Weighted Anderson clusters for the spin-½ Heisenberg period-three chain

Each cell n ∈ ℤ has spins aₙ, bₙ and cₙ of length ½ (ħ = 1), and

H = Σₙ [aₙ·bₙ + 2 bₙ·cₙ − cₙ·aₙ₊₁].

Bound the ground-state energy per cell, e, by sharing each coupling among its copies in a finite cluster, equally and then optimally.

Gaps and percentage ranges come from the printed, rounded bounds, and the ranges are rounded outwards (lower ends down, upper ends up).

If the translates of K add up to H, then e is at least K's lowest level. All bounds are verified and rounded outwards. On the consecutive sites a₁, b₁, c₁, a₂ (written a₁…a₂), equal shares give

K = a₁·b₁ + 2 b₁·c₁ − c₁·a₂.

For total spin 1, with a₁ + b₁ and a₁ + b₁ + c₁ of lengths (0, ½), (1, ½) or (1, 3/2), the matrix is [[−1, √3/2, 0], [√3/2, −2/3, −√2/3], [0, −√2/3, 7/6]]. The sectors of K begin at −1.5 for total spin 0 (2 multiplets), −1.747 for 1 (3) and 0.5 for 2 (1). The lowest is a root of 8λ³ + 4λ² − 18λ − 1. So e ≥ −1.747.

On a₁…c₂, equal shares give

K = (1/2) (a₁·b₁ + a₂·b₂) + b₁·c₁ + b₂·c₂ − c₁·a₂.

The sectors of K begin at −1.597 for total spin 0 (5 multiplets), −1.7664 for 1 (9), −0.683 for 2 (5) and 0.5 for 3 (1). So e ≥ −1.767.

The lowest multiplet has ⟨a₁·b₁⟩ = −0.35 and ⟨a₂·b₂⟩ = −0.21; ⟨b₁·c₁⟩ = −0.59 and ⟨b₂·c₂⟩ = −0.70. To first order, moving part of a positive coupling to a copy with a higher mean raises the level, though the joint optimum need not follow this for every copy. Optimizing and rounding gives

K = 0.86 a₁·b₁ + 0.14 a₂·b₂ + 1.84 b₁·c₁ + 0.16 b₂·c₂ − c₁·a₂.

The sectors of K begin at −1.652 for total spin 0, −1.74404 for 1, −1.528 for 2 and 0.5 for 3. So e ≥ −1.7441. This cluster's −1.7439 in the table below uses the shares before rounding.

Matrix-product states of bond dimension χ give e ≤ −1.7317 (χ = 2) and −1.7358 (χ = 4 to 48). For 13 of the 31 clusters tried, picked by their results, the table has the lower bound with equal shares, that level's total spin, and the bound with optimized shares. A gap is the distance to −1.7358 as a fraction of |e| ≈ 1.7358.

cluster | spins | states | equal shares | total spin | gap | optimized | gap | time
a₁…a₂ | 4 | 16 | −1.747 | 1 | 0.65% | −1.747 | 0.65% | 0.01 s
c₁…a₃ | 5 | 32 | −1.786 | 3/2 | 2.9% | −1.747 | 0.65% | 0.01 s
a₁…c₂ | 6 | 64 | −1.767 | 1 | 1.8% | −1.7439 | 0.47% | 0.02 s
a₁…a₃ | 7 | 128 | −1.7414 | 3/2 | 0.32% | −1.7406 | 0.28% | 0.01 s
c₁…a₄ | 8 | 256 | −1.768 | 2 | 1.9% | −1.7406 | 0.28% | 0.07 s
a₁…c₃ | 9 | 512 | −1.753 | 3/2 | 0.99% | −1.7394 | 0.21% | 0.06 s
a₁…a₄ | 10 | 1024 | −1.7395 | 2 | 0.21% | −1.7384 | 0.15% | 0.2 s
b₁…b₄ | 10 | 1024 | −1.910 | 1 | 10% | −1.7406 | 0.28% | 0.2 s
c₁…c₄ | 10 | 1024 | −1.774 | 2 | 2.2% | −1.7394 | 0.21% | 0.2 s
c₁…a₅ | 11 | 2048 | −1.760 | 5/2 | 1.4% | −1.7384 | 0.15% | 0.3 s
a₁…c₄ | 12 | 4096 | −1.748 | 2 | 0.70% | −1.7378 | 0.12% | 0.8 s
a₁…a₅ | 13 | 8192 | −1.7386 | 5/2 | 0.16% | −1.7374 | 0.092% | 2 s
c₁…a₆ | 14 | 16384 | −1.755 | 3 | 1.1% | −1.7374 | 0.092% | 5 s

So −1.7374 ≤ e ≤ −1.7358. The lower bound comes from the row a₁…a₅, by a separate certificate that is not printed. Optimized, a₁…a₄ already beats the −1.7386 of 13 spins with equal shares. The cluster b₁…b₄, which cuts a₁·b₁ on the left and b₄·c₄ on the right, leaves an optimized gap of 0.0048, which is 1.8 times the 0.0026 of a₁…a₄, which cuts c₀·a₁ on the left and a₄·b₄ on the right. On a₁…a₄ optimizing gains 0.0011. With the rest kept equal, reweighting aₙ·bₙ alone recovers 14% of the unrounded gain; bₙ·cₙ alone, 7%; cₙ·aₙ₊₁ alone, 21% (separate gains need not add up).

On a₁…a₅, the rounded shares below, listed from left to right, prove e ≥ −1.7375. This cluster's −1.7374 in the table above uses the shares before rounding. At the optimum, some state of the lowest level gives all copies of a term one mean. The means are uncertified.

term | copies' means at equal shares | new shares | common mean at the optimum | trial state
aₙ·bₙ | −0.31, −0.29, −0.29, −0.30 | 0.18, 0.4, 0.33, 0.09 | −0.294 | −0.291
bₙ·cₙ | −0.64, −0.65, −0.65, −0.64 | 0.4, 0.81, 0.63, 0.16 | −0.644 | −0.646
cₙ·aₙ₊₁ | 0.15, 0.15, 0.15, 0.16 | −0.23, −0.42, −0.29, −0.06 | 0.155 | 0.153

The classical energy is −1, so fluctuations deepen it by 73.5 to 73.8%. Linear spin-wave theory gives −1.5885, above [−1.7374, −1.7358].

With coupling J on cₙ·aₙ₊₁, the cluster a₁…c₂ has these rounded best shares. The upper bounds use χ ≤ 16.

J | equal-share bound | shares of aₙ·bₙ | bₙ·cₙ | e ≥ | e ≤
−0.25 | −1.6416 | 0.88, 0.12 | 1.8, 0.2 | −1.63910 | −1.63833
−0.5 | −1.678 | 0.85, 0.15 | 1.8, 0.2 | −1.6695 | −1.6664
−1.5 | −1.870 | 0.75, 0.25 | 1.75, 0.25 | −1.835 | −1.818
−2 | −1.980 | 0.75, 0.25 | 1.75, 0.25 | −1.932 | −1.909